Weighted clusters for the mixed-spin (1, 1/2) Heisenberg model on a bond-depleted simple cubic lattice, J = (1, 1, 1)

Spins 1 (A sites) and 1/2 (B sites) sit on an infinite simple cubic lattice with 4/9 of its bonds removed. Its 3D cell has three sites (A, B1, B2), and A(1,0,0) is A shifted by (1,0,0) cells. Each cell's five bonds form three symmetry classes:
class 1, J₁ = 1: A–A(1,0,0), A–A(0,1,0) (making sheets)
class 2, J₂ = 1: B1–B2(0,0,1) (making dimers)
class 3, J₃ = 1: A–B1, A–B2 (making three-site paths)
H = Σ J Sᵢ·Sⱼ counts each bond once, with ħ = 1. Bound the ground-state energy per site, e.

Bounds are rounded outwards (lower ones down, upper ones up). Gaps and percentages come from the printed numbers.

Let c₁, c₂, c₃ be the means of ⟨S·S⟩ over each class. Then e = (2/3)c₁ + (1/3)c₂ + (2/3)c₃. Adding angular momenta shows c₂ + c₃ ≥ −5/4 on a two-arm star (B1, B2(0,0,1), A) and 4c₁ + 2c₃ ≥ −6 on a six-arm star (A, B1, B2, A(1,0,0), A(−1,0,0), A(0,1,0), A(0,−1,0)). Multiplying by 1/3 and 1/6 and summing gives e ≥ −1.4167.

Any state bounds e from above. These repeat a unit along the given cell vectors, perhaps with commuting or disjoint gates on top, so that interval arithmetic can evaluate them on the infinite lattice.
optimized unit | repeated by | e ≤
six unentangled spins | (1,1,0) (1,0,−1) (1,−1,0) | −1.0833
six spins with 10 commuting gates exp(−iθSᶻSᶻ), one a bond, in local axes | (1,1,0) (1,0,−1) (1,−1,0) | −1.2444
one 12-site cluster | (2,0,0) (1,0,−1) (0,2,0) | −1.1835
one 12-site cluster joined by two 3-site and three 2-site gates | (2,0,0) (1,0,−1) (0,2,0) | −1.2396

For Anderson's cluster bound, spread one cell's total couplings, 2 for c₁, 1 for c₂ and 2 for c₃, over the matching terms in a cluster, to make an operator W. Averaged over its symmetry copies, ⟨W⟩ = 3e in the ground state, so e ≥ λ/3 for its lowest eigenvalue λ. The weights can be tuned, and other terms added with weights that cancel over equivalent places, since neither changes that average. These are four of 16 clusters tried with tuned weights, each the best trade-off of bound and simplicity in its size range, except IV, picked as a weaker contrast:
I, A with its six neighbours and two further sites: A, B1, B2, B1(0,0,−1), B2(0,0,1), A(1,0,0), A(−1,0,0), A(0,1,0), A(0,−1,0)
II, B1 with its two neighbours and seven further sites: B1, A, B2(0,0,1), A(0,0,1), B2, B1(0,0,−1), A(1,0,0), A(−1,0,0), A(0,1,0), A(0,−1,0)
III, A with its six neighbours and four further sites: A, B1, B2, B1(0,0,−1), B2(0,0,1), A(0,0,1), A(0,0,−1), A(1,0,0), A(−1,0,0), A(0,1,0), A(0,−1,0)
IV, B1 with its two neighbours and eight further sites: B1, A, B2(0,0,1), A(1,0,0), A(−1,0,0), A(0,1,0), A(0,−1,0), B1(1,0,0), B1(−1,0,0), B1(0,1,0), B1(0,−1,0)

The table has certified lower bounds on e, with the number of free weights in brackets. The gap is from a row's best bound to the best trial state's energy, relative to that energy's magnitude, 1.2444.
cluster | sites | bonds by class | equal weights | tuned weights | added pair terms | added four-site terms | gap | seconds
I | 9 | 4+2+2 | −1.3487 | none free | none free | none free | 8.4% | <0.1
II | 10 | 4+2+3 | −1.3922 | −1.3431 (3) | −1.3397 (8) | −1.3397 (48) | 7.7% | 2
III | 11 | 4+2+4 | −1.3989 | −1.3395 (1) | −1.3395 (2) | not run | 7.6% | 2
IV | 11 | 4+1+5 | −1.5414 | −1.4077 (1) | −1.4013 (2) | not run | 13% | 0.8
On III, tuned weights close 38% of the gap from −1.3989 and added pair terms none. The 10 sites of II beat the 11 of IV by 0.0616.

Number the sites of II from 1 to 10. Each row's terms share its weight evenly.
for | terms | equal weight | mean in a ground state of that W | tuned weight
c₁ | 2–7, 2–8, 2–9, 2–10 | 2 | −1.186 | 2
c₂ | 1–3 | 0.5 | −0.250 | 0.6
c₂ | 5–6 | 0.5 | −0.559 | 0.4
c₃ | 1–2 | 2/3 | −0.623 | 1
c₃ | 2–5 | 2/3 | −0.527 | 0.9
c₃ | 3–4 | 2/3 | −0.950 | 0.1
Equal weights let c₃ be −0.950 on 3–4 but −0.527 on the equivalent 2–5. Tuning gives these two terms the weights 0.10 and 0.90, and both means become −0.635 in a mixture of the tuned W's lowest states. For total Sᶻ = 2, 3, 4, 5, 6, W's lowest levels are −4.0301, −4.0301, −4.0301, −3.7945, −3.3241, and no other sector goes below the least of them. With these rounded weights, interval Cholesky factorization proves W ≥ −4.0301, so e ≥ −1.3434. The table's −1.3431 comes from a separate certificate, with the weights tuned to seven decimals.

That optimum still tells apart operators that the lattice makes equivalent. Added terms equalize the set below, the best of up to four tried, using one of the five further free weights.
added terms | mean beforehand | weight
S·S on 1–7, 1–8, 1–9, 1–10 | 0.440 | −0.665
S·S on 5–7, 5–8, 5–9, 5–10 | 0.459 | 0.665
The six earlier weights are now 2, 1, 0, 1.069, 0.73, 0.201. With this rounding, W ≥ −4.0194, so e ≥ −1.3398, a gain of 0.0036. The table's −1.3397 comes from a separate certificate, with all eight free weights tuned to seven decimals.

The best lower bound is the table's entry for III with tuned weights, whose certificate isn't printed. So −1.3395 ≤ e ≤ −1.2444, which is 0.1611 to 0.2562 below the unentangled state's −1.0833. Quantum Monte Carlo on 1200 sites at temperature 1/20 gives an uncertified −1.2660 ± 0.0002, 77% of the way from the lower bound to the upper.
uncertified mean | optimum of cluster III | best trial state | difference × coefficient in e
c₁ | −1.1546 | −1.0746 | 0.0533
c₂ | −0.4496 | −0.4357 | 0.0046
c₃ | −0.6297 | −0.5742 | 0.0370
The last column adds up to 0.0949, which differs from cluster III's gap of 0.0951 owing to rounding.

Retuning cluster II, without added terms, at other values of J₃ gives these bounds, beside its uncertified means:
J₃ | e ≥ | c₁ | c₂ | c₃
0.25 | −1.1038 | −1.24 | −0.70 | −0.24
0.5 | −1.1607 | −1.22 | −0.61 | −0.43
0.75 | −1.2435 | −1.19 | −0.52 | −0.55
1.25 | −1.4539 | −1.11 | −0.41 | −0.69
1.5 | −1.5728 | −1.07 | −0.37 | −0.73
2 | −1.8276 | −1.00 | −0.31 | −0.79
Used as a trial state at another J₃, the original ground state has energy e + ((2/3)c₃)(J₃ − 1), which can't be below that row's bound. Since e ≤ −1.2444, J₃ = 2 gives c₃ ≥ (−1.8276 + 1.2444)/(2/3) ≥ −0.875 and J₃ = 0.25 gives c₃ ≤ (−1.1038 + 1.2444)/(−0.5) ≤ −0.281.